Classical Heisenberg spins on the square-kagome lattice, with J₁, J₂, J₄ and J₅

The infinite square-kagome lattice has sites (−1,−1), (1,−1), (−1,1), (1,1) of type A and (3,0), (0,3) of type B, repeated with periods (6,0) and (0,6), with metric R² = x² + y². Each site has a classical unit vector S in three dimensions, and H = Σ J Sᵢ·Sⱼ, counting each pair once, with couplings labelled by symmetry class.

class | R² | example | pairs per site
1 | 4 | (−1,1) to (1,1), A–A | 2/3
2 | 5 | (1,1) to (3,0), A–B | 4/3
4 | 16 | (1,1) to (5,1), A–A | 2/3
5 | 17 | (1,1) to (−3,0), A–B | 4/3

Bound the ground-state energy per site, E₀, for (J₁, J₂, J₄, J₅) = (4, −2, 1, −1), (8, −1, −4, 2), (−5, 2, 1, −1) and (−20, 10, 5, 2).

Decimal bounds are rounded outwards (lower ones down, upper ones up). Gaps come from the printed bounds.

The Luttinger–Tisza method relaxes |S| = 1 on every site to ⟨|S|²⟩ = 1 on average. The energy is then a quadratic form in Fourier modes, so E₀ ≥ min λ(k), where λ is the lowest eigenvalue of Λ = ½ Σ J e^(ik·r), summed over the separations r from one sublattice to another. Here k·r = ux + vy, and the sublattices are those of (1,1), (1,−1), (−1,1), (−1,−1), (0,3) and (3,0). The nonzero upper entries are
Λ₁₂ = Λ₃₄ = (1/2)J₁ e^(−2iv) + (1/2)J₄ e^(4iv)
Λ₁₃ = Λ₂₄ = (1/2)J₁ e^(−2iu) + (1/2)J₄ e^(4iu)
Λ₁₅ = (1/2)J₂ e^(i(−u+2v)) + (1/2)J₅ e^(i(−u−4v))
Λ₁₆ = (1/2)J₂ e^(i(2u−v)) + (1/2)J₅ e^(i(−4u−v))
Λ₂₅ = (1/2)J₂ e^(i(−u−2v)) + (1/2)J₅ e^(i(−u+4v))
Λ₂₆ = (1/2)J₂ e^(i(2u+v)) + (1/2)J₅ e^(i(−4u+v))
Λ₃₅ = (1/2)J₂ e^(i(u+2v)) + (1/2)J₅ e^(i(u−4v))
Λ₃₆ = (1/2)J₂ e^(i(−2u−v)) + (1/2)J₅ e^(i(4u−v))
Λ₄₅ = (1/2)J₂ e^(i(u−2v)) + (1/2)J₅ e^(i(u+4v))
Λ₄₆ = (1/2)J₂ e^(i(−2u+v)) + (1/2)J₅ e^(i(4u+v))

Symmetric points of the zone, with some exact eigenvalues, are:
k₁ = (0°, 0°): −J₁ − J₄, 0 (×3), and two more
k₂ = (30°, 0°): −J₄, −J₁, and four more
k₃ = (30°, 30°): J₂ − J₅ (×2), J₁ − J₄, J₄ − J₁, J₅ − J₂ (×2)

For (4, −2, 1, −1), in terms of each class's mean C = ⟨Sᵢ·Sⱼ⟩, the energy per site is E = (8/3)C₁ − (8/3)C₂ + (2/3)C₄ − (4/3)C₅ ≥ −22/3. A squared sum of the spins a, b, c, … of a cluster is never negative, and averaging it over the cluster's symmetry images constrains these means. Brackets give the classes of its pairs. Elaborate squares can do better than simple ones, but are listed only where they match the best bound from λ.
On the triangle a (1,−1), b (3,0), c (1,1) [ac in class 1; ab, bc in 2], L₁ = ⟨|a − b + c|²⟩ = 3 + 2C₁ − 4C₂ ≥ 0.
On the triangle a (1,−1), b (−3,0), c (1,1) [ac in 1; ab, bc in 5], L₂ = ⟨|a − b + c|²⟩ = 3 + 2C₁ − 4C₅ ≥ 0. So E + 13/3 = (2/3)L₁ + (1/3)L₂ + (2/3)(1 + C₁) + (2/3)(1 + C₄) ≥ 0.
In floating point, λ = −5, −4, −3 at the symmetric points. The least found is −5, at k₁. That is weaker than the bound so far. The eigenvector at (0°, 0°) would need |S|² = (3/2, 3/2, 3/2, 3/2, 0, 0) on the sublattices.
Lyons and Kaplan fix ⟨|S|²⟩ on each type of site, so a shift of Λ’s diagonal that sums to zero costs unit spins nothing. Adding 107/100 on A and −107/50 on B lifts the least λ to −3.9385, at k₁. A grid of N steps along each reciprocal period misses at most B(2π/N)²/8, where B sums bounds on Λ's second derivatives in those phases. With B = 8/3, the grid N = 8192 (refined only where needed, in interval arithmetic) has the least λ = −3.93848, and so proves E₀ ≥ −3.9385. The eigenvector at (0°, 0°) would need |S|² = (0.23, 0.23, 0.23, 0.23, 2.54, 2.54) on the sublattices.
Coplanar spins at azimuth k·r + φ on the site at r (one φ for each sublattice), with k = (0°, 0°), φ = (0°, −145.1°, −145.1°, 0°, −72.5°, −72.5°), all at polar angle 90° (as whenever none is given), have C = (−0.82015, 0.29987, −0.82015, 0.29987) and E ≤ −3.9333. So −3.9385 ≤ E₀ ≤ −3.9333. Relative to the size of the upper bound, the gaps were 86% (bonds), 10% (squares) and 0.13% (Lyons–Kaplan).

For (8, −1, −4, 2), E = (16/3)C₁ − (4/3)C₂ − (8/3)C₄ + (8/3)C₅ ≥ −12.
On the sites of L₂, L₃ = ⟨|a + b + c|²⟩ = 3 + 2C₁ + 4C₅ ≥ 0. So E + 9 = (1/3)L₁ + (2/3)L₃ + (10/3)(1 + C₁) + (8/3)(1 − C₄) ≥ 0.
Here λ = −4, −8, −12 at the symmetric points. The least found is −12, at k₃. That is weaker than the bound so far. The eigenvector at (30°, 30°) would need |S|² = (3/2, 3/2, 3/2, 3/2, 0, 0) on the sublattices.
Adding 29/8 on A and −29/4 on B lifts the least λ to −67/8, at k₂ and k₃. With B = 4, the grid N = 8192 has the least λ = −67/8, and so proves E₀ ≥ −8.3751, in 10 s.
Coplanar spins with k = (27°, 27°), φ = (0°, −106.6°, −106.6°, 146.7°, −106.6°, −106.6°) have C = (−0.94351, 0.16805, 0.99972, −0.15921) and E ≤ −8.3466. Noncoplanar spins, optimized in the 24-site cell with periods (12,0), (0,12) (directions not listed), have C = (−0.9297075, 0.1874732, 1, −0.1874732) and E ≤ −8.3749. So −8.3751 ≤ E₀ ≤ −8.3749. The gaps were 43% (bonds), 7.5% (squares) and 0.0024% (Lyons–Kaplan, all from the grid and rounding).

For (−5, 2, 1, −1), E = −(10/3)C₁ + (8/3)C₂ + (2/3)C₄ − (4/3)C₅ ≥ −8.
On (3,0), (1,1), (5,1) [ab, ac in 2; bc in 4], L₄ = ⟨|a + b + c|²⟩ = 3 + 4C₂ + 2C₄ ≥ 0.
On (3,0), (−1,1), (1,1) [bc in 1; ac in 2; ab in 5], L₅ = ⟨|a − b + c|²⟩ = 3 − 2C₁ + 2C₂ − 2C₅ ≥ 0. So E + 5 = (1/3)L₄ + (2/3)L₅ + 2(1 − C₁) ≥ 0.
Here λ = −4.4495, −5.1926, −6 at the symmetric points. The least found is −6, at k₃. That is weaker than the bound so far. The eigenvector at (30°, 30°) would need |S|² = (3/2, 3/2, 3/2, 3/2, 0, 0) on the sublattices.
Adding 73/50 on A and −73/25 on B lifts the least λ to −4.5744, at k = (25.2°, 25.2°). With B = 8/3, the grid N = 8192 has the least λ = −4.5744, and so proves E₀ ≥ −4.5745, in 0.2 s. The eigenvector there would need |S|² = (1.10, 0.90, 0.90, 1.10, 1.00, 1.00) on the sublattices.
Coplanar spins with k = (24.9°, 24.9°), φ = (0°, 28.5°, 28.5°, 57°, −151.5°, −151.5°) have C = (0.93169, −0.43005, −0.61704, −0.07967) and E ≤ −4.5575. So −4.5745 ≤ E₀ ≤ −4.5575. The gaps were 76% (bonds), 9.7% (squares) and 0.37% (Lyons–Kaplan).

For (−20, 10, 5, 2), E = −(40/3)C₁ + (40/3)C₂ + (10/3)C₄ + (8/3)C₅ ≥ −98/3.
On the sites of L₄, ⟨|2a + b + c|²⟩ = 6 + 8C₂ + 2C₄, so L₆ = 3 + 4C₂ + C₄ ≥ 0. So E + 26 = (10/3)L₆ + (40/3)(1 − C₁) + (8/3)(1 + C₅) ≥ 0.
Here λ = −26.0540, −25.6205, −25 at the symmetric points. The least found is −26.0540, at k₁. That is weaker than the bound so far. The eigenvector at (0°, 0°) would need |S|² = (1.053, 1.053, 1.053, 1.053, 0.894, 0.894) on the sublattices.
Adding 1 on A and −2 on B lifts the least λ to −26, at k₁.
Collinear spins with k = (0°, 0°), φ = (0°, 0°, 0°, 0°, 180°, 180°) have C = (1, −1, 1, −1) and E = −26. So E₀ = −26. The gaps were 26% (bonds) and 0 (squares).